The hyperfine ground state of an organic triplet with 10 nuclei

A spin 1, S₁, has H = Σ A S₁·I (model values, MHz) with 2 × ¹H (I = 1/2, A = 60), 2 × ¹⁴N (I = 1, A = 30), 1 × ¹³C (I = 1/2, A = 4), 2 × ¹H (I = 1/2, A = −6), 2 × ¹⁴N (I = 1, A = −12) and 1 × ¹H (I = 1/2, A = −50). Bound the lowest energy E₀.

Bounds are rounded outwards (lower ones down, upper ones up), term by term in the sums for δ. Errors come from the printed bounds.

E₀ is at least the sum of the minima of H's parts, and for spins a ≤ b a dot product lies between −a(b+1) and ab. Nucleus by nucleus, E₀ ≥ −2×60×(1/2)×(1 + 1) − 2×30×1×(1 + 1) − 4×(1/2)×(1 + 1) − 2×6×1×(1/2) − 2×12×1×1 − 50×1×(1/2) = −299.

Call the groups' total spins S₂ to S₇. A star of bonds has no sign problem, so by Perron–Frobenius the ground state has each at its largest size, K = 2×1/2 = 1 for S₂, 2×1 = 2 for S₃, 1/2 for S₄, 2×1/2 = 1 for S₅, 2×1 = 2 for S₆ and 1/2 for S₇. Lieb–Mattis gives its total spin, S = |1 + 2 + 1/2 − 1 − 2 − 1/2 − 1| = 1. The collinear state gives E₀ ≤ −1×(60×1 + 30×2 + 4×1/2 + 6×1 + 12×2 + 50×1/2) = −177, and group by group E₀ ≥ −60×1×(1 + 1) − 30×1×(2 + 1) − 4×(1/2)×(1 + 1) − 6×1×1 − 12×1×2 − 50×1×(1/2) = −269.

Slice the couplings into nested layers, each with one coupling to a sum of spins S(…):
  30 S₁·S₂ ≥ −30×1×(1 + 1) = −60
  26 S₁·S(2,3) ≥ −26×1×(3 + 1) = −104
  4 S₁·S(2,3,4) ≥ −4×1×(7/2 + 1) = −18
  −6 S₁·S₅ ≥ −6×1×1 = −6
  −12 S₁·S₆ ≥ −12×1×2 = −24
  −50 S₁·S₇ ≥ −50×1×(1/2) = −25
So E₀ ≥ −237.

The negative couplings give at least −55, and the positive ones can be treated better. Split S₁ into 2 spins 1/2, and minimize each alone. For spin 1/2 and A > 0 the ground state has every group up and the central spin down, mixed with single flip-flops. Its energy is −ΣAK/2 − δ, where the secular equation reads δ = Σ A²K/(2ΣAK + 2δ − A). Here 2ΣAK = 244 and A²K = 60²×1 = 3600, 30²×2 = 1800, 4²×1/2 = 8. The right side falls with δ, so upper and lower bounds alternate, starting from half the largest A:
  δ ≤ 30 gives δ ≥ 3600/244 + 1800/274 + 8/300 ≥ 14.75 + 6.56 + 0.02 = 21.33
  δ ≥ 21.33 gives δ ≤ 3600/226.66 + 1800/256.66 + 8/282.66 ≤ 15.89 + 7.02 + 0.03 = 22.94
  δ ≤ 22.94 gives δ ≥ 3600/229.88 + 1800/259.88 + 8/285.88 ≥ 15.66 + 6.926 + 0.027 = 22.613
  δ ≥ 22.613 gives δ ≤ 3600/229.226 + 1800/259.226 + 8/285.226 ≤ 15.706 + 6.944 + 0.029 = 22.679
So E₀ ≥ −55 − 2×(244/4 + 22.679) = −222.358.

From above, couple spins of sizes a and b to c (a ⊗ b → c), step by step. In a coupled state Sᵢ acts as gᵢS(X) (projection theorem), with g = 1 at first. Joining X to Y adds the energy G times the product S(X)·S(Y), where G = Σ A gᵢgⱼ over the bonds between them:
  Align S(1,7) to 3/2: g = 1/3 for spin 1/2 and 2/3 for spin 1, inner bonds −50×0.5 = −25.
  Align S(2,3) to 3: g = 1/3 for spin 1 and 2/3 for spin 2.
  Align S(5,6) to 3: g = 1/3 for spin 1 and 2/3 for spin 2.
  S(1,7) with S(2,3), 3/2 ⊗ 3 → 3/2: product (3.75 − 3.75 − 12)/2 = −6, G = 60×(1/3)×(2/3) + 30×(2/3)×(2/3) = 80/3, energy −160; g scales by (3.75 − 6)/3.75 = −3/5 and 8/5.
  S(1,2,3,7) with S(5,6), 3/2 ⊗ 3 → 3/2: product (3.75 − 3.75 − 12)/2 = −6, G = −6×(−2/5)×(1/3) − 12×(−2/5)×(2/3) = 4, energy −24; g scales by (3.75 − 6)/3.75 = −3/5 and 8/5.
  S(1,2,3,5,6,7) with S₄, 3/2 ⊗ 1/2 → 1: product (2 − 3.75 − 0.75)/2 = −1.25, G = 4×(6/25) = 0.96, energy −1.2.
So E₀ ≤ −25 − 160 − 24 − 1.2 = −210.2, with S = 1.

Diagonalizing 380 states certifies −215.79 ≤ E₀ ≤ −215.78 MHz. Measured from the upper end, and relative to the 38.78 that it gains below the collinear state, the errors are 215% for nuclei, 137% for groups, 55% for layers, 17% for δ and 14% for the coupled state. At total Sᶻ = 1, ⟨Sᶻ⟩ ≈ 0.401 for S₁, −0.417 for S₂, −0.923 for S₃, −0.248 for S₄, 0.742 for S₅, 1.213 for S₆ and 0.232 for S₇.